Temple and Schur bounds for Fe₃ as a sulfide-bridged linear trimer

Sites 1, 3 are Fe²⁺ (s = 2); site 2 is Fe³⁺ (s = 5/2). H = Σ J Sᵢ·Sⱼ over 3 bonds (model values, cm⁻¹):
J = 170 on 1–2
J = 150 on 2–3
J = 120 on 1–3
Bound E(S), the lowest energy of total spin S, and find the ground state's spin.

Bounds are rounded outwards (lower ones down, upper ones up), and the squared elements w and the terms of Schur's sum are rounded up. Errors and differences come from the printed numbers.

With S(…) summing spins, H is H₀ = 120 S₁·S₃ + 150 S(1,3)·S₂ plus V = 20 S₁·S₂. If S(1,3) has spin a, H₀ has Kambe's levels ε = −15 a(a+1) + 75 S(S+1) − 1376.25. Also 20 S₁·S₂ ≥ −20×2×(5/2 + 1) = −140.

By Weyl, a sector's nth level is at least its nth ε − 140; ρ is this bound for n = 2. Its first Kambe state has ⟨H⟩ = η ≥ E, where each bond of V adds J × projection factors × the dot product of the groups it joins. V's squared elements w to other states follow from 6j symbols, and only nonzero ones are listed. Temple gives E ≥ η − Σw/(ρ − η) if η < ρ. The Schur complement gives E ≥ L if L < ρ and Σ w/(ε − 140 − L) ≤ η − L.

S = 3/2, 4 multiplets: a = 4 at ε = −1395, 3 at −1275, 2 at −1185, 1 at −1125.
  η = −1395 + 20×(1/2)×(−25/2) = −1520, and ρ = −1415.
  To a = 3 at −1275: w = 20²×135/112 < 482.2
  Temple: E ≥ −1520 − 482.2/105 ≥ −1524.60.
  Schur: L = −1524.41 works, as 482.2/109.41 ≤ 4.408 ≤ 4.41.

S = 1/2, 2 multiplets: a = 3 at ε = −1500, 2 at −1410.
  η = −1500 + 20×(1/2)×(−10) = −1600, and ρ = −1550.
  To a = 2 at −1410: w = 20²×1 = 400
  Temple: E ≥ −1600 − 400/50 ≥ −1608.00.
  Schur: L = −1607.02 works, as 400/57.02 ≤ 7.016 ≤ 7.02.

Diagonalization certifies −1523.0559 ≤ E(3/2) ≤ −1523.0558. Errors from that upper end, relative to η − E ≈ −1520 + 1523.0558 = 3.0558, with Schur and Ritz keeping the lowest Kambe states exactly:
  Weyl: ≥ −1535 (391%)
  Temple: ≥ −1524.60 (51%)
  1 state: ≥ −1524.41 (44%), ≤ −1520 (100%)
  2 states: ≥ −1523.097 (1.3%), ≤ −1522.958 (3.2%)
  3 states: ≥ −1523.0569 (0.036%), ≤ −1523.0537 (0.069%)
Second-order perturbation theory, −1520 − 482.2/120 ≈ −1524.02, is too low by 32% of η − E.

For other spins Weyl gives E(5/2) ≥ −1160 from a = 4, E(7/2) ≥ −635 from a = 4, E(9/2) ≥ 40 from a = 4, and no less for the rest. So S = 1/2 is lowest, by between −1523.0559 + 1600 = 76.9441 and −1523.0558 + 1607.02 = 83.9642 cm⁻¹.